Three strictly correlated electrons in a nanocrystal of 14 cubes

In continuous space, the density ρ is constant on unit cubes, listed with their lowest corners: A (1,0,0) 0.1, B (1,1,0) 0.1, C (2,1,0) 0.1, D (1,0,1) 0.2, E (0,1,1) 0.2, F (1,1,1) 0.2, G (2,1,1) 0.2, H (1,2,1) 0.2, J (2,2,1) 0.2, K (1,1,2) 0.3, L (2,1,2) 0.2, M (1,2,2) 0.3, P (2,2,2) 0.3, Q (1,2,3) 0.4. Pairs at distance d repel with w = 1/√(d² + 1). V is the least mean repulsion of any plan, a joint distribution of the 3 positions with density ρ.

Bounds on V are rounded outwards (lower ones down, upper ones up), and the constant κ is rounded up. Gaps come from the printed numbers.

With ∫rρ = (5.3, 5.6, 6.1) and ∫r²ρ = 37.40, the mean d² of a pair is at most (37.40 − 96.66/3) = 5.18, which would need a fixed centre of mass. As w is falling and convex in d², V ≥ 1.206.

A plan on cell centres becomes a continuous one, with the same distances, when all particles slide together across their cells. This one gives V ≤ 1.394:
probability | cells | d² | repulsion, rounded
0.1 | AKP | 5, 9, 2 | 0.4082 + 0.3162 + 0.5774 = 1.3018
0.1 | BKP | 4, 6, 2 | 0.4472 + 0.3780 + 0.5774 = 1.4026
0.1 | CKP | 5, 5, 2 | 0.4082 + 0.4082 + 0.5774 = 1.3938
0.1 | DHQ | 4, 8, 4 | 0.4472 + 0.3333 + 0.4472 = 1.2277
0.1 | DJM | 5, 5, 2 | 0.4082 + 0.4082 + 0.5774 = 1.3938
0.1 | EGM | 4, 3, 3 | 0.4472 + 0.5000 + 0.5000 = 1.4472
0.1 | ELM | 5, 3, 2 | 0.4082 + 0.5000 + 0.5774 = 1.4856
0.1 | FJQ | 2, 5, 5 | 0.5774 + 0.4082 + 0.4082 = 1.3938
0.1 | FLQ | 2, 5, 3 | 0.5774 + 0.4082 + 0.5000 = 1.4856
0.1 | GHQ | 2, 6, 4 | 0.5774 + 0.3780 + 0.4472 = 1.4026

For a lower bound, take any plan and round each coordinate up or down at random, independently and without bias, to a mesh of spacing h. That adds a variance of h²/6 on average, so if w″ ≤ κ the repulsion rises by at most κh²/6 for each pair and axis, or 3κh²/2 in all. Here w″ peaks at d² = 1.5, and κ = 0.203 suffices. Whatever the plan, each cell's weight goes equally to its corners, giving node occupations m. So for any potential u on the nodes, the rounded plan costs at least the mesh bound, Σmu + min(repulsion − Σu), minimized over all their configurations. For h = 1, with an optimal u rounded:
y = 0, z = 0, x = 1, 2: m = 0.0125, 0.0125; u = 0, 0.014
y = 1, z = 0, x = 1, 2, 3: m = 0.025, 0.0375, 0.0125; u = 0.078, 0.113, 0.066
y = 2, z = 0, x = 1, 2, 3: m = 0.0125, 0.025, 0.0125; u = 0.115, 0.158, 0.098
y = 0, z = 1, x = 1, 2: m = 0.0375, 0.0375; u = 0.099, 0.123
y = 1, z = 1, x = 0, 1, 2, 3: m = 0.025, 0.1, 0.1125, 0.0375; u = 0.107, 0.255, 0.325, 0.219
y = 2, z = 1, x = 0, 1, 2, 3: m = 0.025, 0.0875, 0.125, 0.0625; u = 0.139, 0.326, 0.424, 0.279
y = 3, z = 1, x = 1, 2, 3: m = 0.025, 0.05, 0.025; u = 0.234, 0.291, 0.198
y = 0, z = 2, x = 1, 2: m = 0.025, 0.025; u = 0.144, 0.189
y = 1, z = 2, x = 0, 1, 2, 3: m = 0.025, 0.1125, 0.1375, 0.05; u = 0.144, 0.358, 0.463, 0.31
y = 2, z = 2, x = 0, 1, 2, 3: m = 0.025, 0.15, 0.2375, 0.1125; u = 0.203, 0.478, 0.616, 0.406
y = 3, z = 2, x = 1, 2, 3: m = 0.0625, 0.125, 0.0625; u = 0.326, 0.422, 0.278
y = 1, z = 3, x = 1, 2, 3: m = 0.0375, 0.0625, 0.025; u = 0.274, 0.343, 0.238
y = 2, z = 3, x = 1, 2, 3: m = 0.125, 0.1875, 0.0625; u = 0.358, 0.462, 0.309
y = 3, z = 3, x = 1, 2, 3: m = 0.0875, 0.125, 0.0375; u = 0.254, 0.323, 0.218
y = 2, z = 4, x = 1, 2: m = 0.05, 0.05; u = 0.144, 0.187
y = 3, z = 4, x = 1, 2: m = 0.05, 0.05; u = 0.097, 0.122
Rounded down, Σmu is 1.0001 and the minimum is 0.1726, with particles at (0, 1, 1), (2, 2, 2) and (3, 3, 3).

Finer meshes, with upper bounds from sliding plans across cells of side h (the best of which stands for V in gap/V), give
h | nodes | mesh bound | 3κh²/2, rounded up | V ≥ | V ≤ | gap/V | time
1 | 47 | 1.172 | 0.305 | 0.867 | 1.394 | 40% | 0.05 s
1/2 | 221 | 1.250 | 0.077 | 1.173 | 1.305 | 10% | 0.9 s
None of these lower bounds beats the first one, from the moments.

Averages over the finest plan (uncertified):
one electron in | the others' centre | nearest neighbour
A, around (1.5, 0.5, 0.5) | (1.8, 2.2, 2.4) | 2.4
B, around (1.5, 1.5, 0.5) | (1.9, 2.0, 2.5) | 2.2
C, around (2.5, 1.5, 0.5) | (1.7, 2.1, 2.6) | 2.2
D, around (1.5, 0.5, 1.5) | (1.9, 2.3, 2.3) | 2.1
E, around (0.5, 1.5, 1.5) | (2.2, 2.0, 2.2) | 2.0
F, around (1.5, 1.5, 1.5) | (1.9, 2.2, 2.5) | 1.8
G, around (2.5, 1.5, 1.5) | (1.3, 2.1, 2.4) | 1.8
H, around (1.5, 2.5, 1.5) | (1.9, 1.6, 2.5) | 1.8
J, around (2.5, 2.5, 1.5) | (1.4, 1.6, 2.3) | 1.8
K, around (1.5, 1.5, 2.5) | (2.0, 2.1, 1.7) | 1.7
L, around (2.5, 1.5, 2.5) | (1.3, 2.0, 1.8) | 1.7
M, around (1.5, 2.5, 2.5) | (1.9, 1.4, 1.7) | 1.7
P, around (2.5, 2.5, 2.5) | (1.5, 1.5, 1.7) | 1.7
Q, around (1.5, 2.5, 3.5) | (1.8, 1.7, 1.6) | 2.0